Local-energy lower bounds in the triplet M = 0⁺ sector of charges −1, −1, +3 with masses 1, 1, 0.5 in a plane

Particles 1, 2 and 3 have charges −1, −1, +3 and masses 1, 1, 0.5, and move in a continuous plane, with 1/r potentials. The first two are identical, with spin ½. With ħ = 1,
H = p₁²/2 + p₂²/2 + p₃² − 3/r₁ − 3/r₂ + 1/r₁₂,
where r₁ and r₂ are measured from particle 3 and p₃ = −p₁ − p₂.
The triplet M = 0⁺ sector has angular momentum 0, even parity under reflection and antisymmetry in the positions of 1 and 2. Its continuum starts at E∞ = −6, the 1s energy of the pair (1, 3), whose reduced mass is 1/3. Bound the bottom E₁ of its spectrum from below without knowing any higher level, with gaps relative to the binding energy B = E∞ − E₁.

Bounds and the final range are rounded outwards (lower ends down, upper ends up). Gaps come from the printed numbers.

Barta's inequality. Exchange symmetry forces a node on r₁ = r₂. Take φ = N exp(−S) with N = (r₂² − r₁²), which needn't be normalizable. Writing ψ = φf gives ⟨H⟩ = ∫ |φ|² Σᵢ|∇ᵢf|²/(2mᵢ) + ⟨Hφ/φ⟩, so E₁ is at least the infimum of the local energy Hφ/φ = V + Σᵢ(ΔᵢS − |∇ᵢS|² + 2∇ᵢS·∇ᵢN/N)/(2mᵢ), as the kinetic energy annihilates N. The poles of the potential V cancel if S's slope in each distance is exactly that pair's reduced mass times its attraction, divided by ½ (in a plane) plus the order of N's zero where that pair meets, here (1/3) × 3/0.5 and −0.5 × 1/1.5. That gives S₀ = 2r₁ + 2r₂ − (1/3)r₁₂ and, with θᵢ the angle at particle i,
Hφ/φ = −109/9 + (2/3) cos θ₁ + (2/3) cos θ₂ − 8 cos θ₃ + (12 + 8 cos θ₃)/(r₁ + r₂),
whose last term is positive and vanishes far out. The rest is least on a straight line, since a stationary triangle would need all three cosines' coefficients to share a strict sign. With particle 1, 2 or 3 in the middle it is −181/9, −181/9 or −25/9, so E₁ ≥ −181/9. Dropping the repulsion and p₃² gives −20, which is better. From above, 142 Hylleraas terms give E₁ ≤ −6.39912, which sets the scale B ≈ 0.3991.

Cubic corrections. Take S = S₀ + P/(ℓ² + r₁² + r₂²) with ℓ = 4, where the cubic P leaves those slopes unchanged wherever two particles meet. Hφ/φ is concave in P, so the best P solves a convex problem. Its terms were dropped one at a time, always the one least missed on a sample of triangles. The table admits them in the reverse order, and gives the best bound so far:
term added | E₁ ≥ | gap/B
(r₁³ + r₂³) | −10.55 | 10
(r₁ + r₂)(r₁r₂ − r₁₂²) | −9.16 | 6.9
(r₁² + r₂²) | −8.2 | 4.5
r₁₂³ | −7.92 | 3.8
r₁₂² | −7.67 | 3.2
[r₁r₂(r₁ + r₂ − r₁₂) + r₁₂(r₁² + r₂²)/2] | −7.67 | 3.2
With all the terms, ℓ = 0.4 gives −9.62, ℓ = 0.8 gives −9.04 and ℓ = 2 gives −8.

Certificates. Clearing denominators turns Hφ/φ − E into a polynomial of degree 12, and its Bernstein coefficients are checked to be nonnegative on boxes of size and shape that cover all triangles, however large. With P's coefficients rounded, which can cost a little,
P = −2(r₁³ + r₂³) proves E₁ ≥ −10.75;
P = −1.2(r₁² + r₂²) − 1.5(r₁³ + r₂³) − 0.24r₁₂³ − 0.56(r₁ + r₂)(r₁r₂ − r₁₂²) proves E₁ ≥ −7.98. On a few triangles, the local energy of S₀ compares as follows with that for the last P, whose three parts use the unrounded slopes:
r₁, r₂, r₁₂ | Hφ/φ for S₀ | S's three slopes | V | terms linear in S | quadratic term | Hφ/φ
1, 2, 1 | −13.4 | 1.58, 1.00, −0.208 | −3.5 | 4.8 | −8.6 | −7.3
1, 2, 2 | −8.7 | 1.65, 1.05, −0.150 | −4.0 | 3.2 | −6.4 | −7.2
1, 5, 6 | −2.1 | 2.04, 0.321, 0.00952 | −3.433 | 1.185 | −5.107 | −7.355
2, 10, 10 | −11.1 | 2.00, 0.171, 0.187 | −1.7 | 1.4 | −6.2 | −6.5
4, 5, 1 | −17.9 | 0.995, 0.595, −0.169 | −0.35 | 0.50 | −3.30 | −3.15
6, 8, 10 | −10.3 | 1.12, 0.439, 0.398 | −0.8 | −0.7 | −2.7 | −4.2

What holds the cubic bound down at ℓ = 4. The dual optimum (uncertified) is a distribution over the triangles where Hφ/φ is least, here with r₁ ≤ r₂. Each row merges nearby triangles and shows the heaviest:
weight | r₁, r₂, r₁₂
40% | infinitely large, as ≈ 0 : 1.00 : 1.00 (flat)
32% | 12.2, 43.1, 54.9
20% | 0.39, 1.80, 1.41 (flat)
8% | 0.87, 2.84, 3.59
< 1% | all others

Higher degrees. Take S = S₀ + P/(ℓ² + r₁² + r₂²)ⁿ, with P of degree 2n + 1 and ℓ from a coarse scan:
n | coefficients | ℓ | E₁ ≥ | gap/B | seconds
1 | 6 | 4 | −7.67 | 3.2 | 0.5
2 | 23 | 7 | −6.498 | 0.25 | 2
3 | 55 | 4 | −6.4194 | 0.051 | 8
4 | 106 | 3 | −6.40266 | 0.0089 | 40
So −6.40266 ≤ E₁ ≤ −6.39912. The binding energy lies between 0.39912 and 0.40266.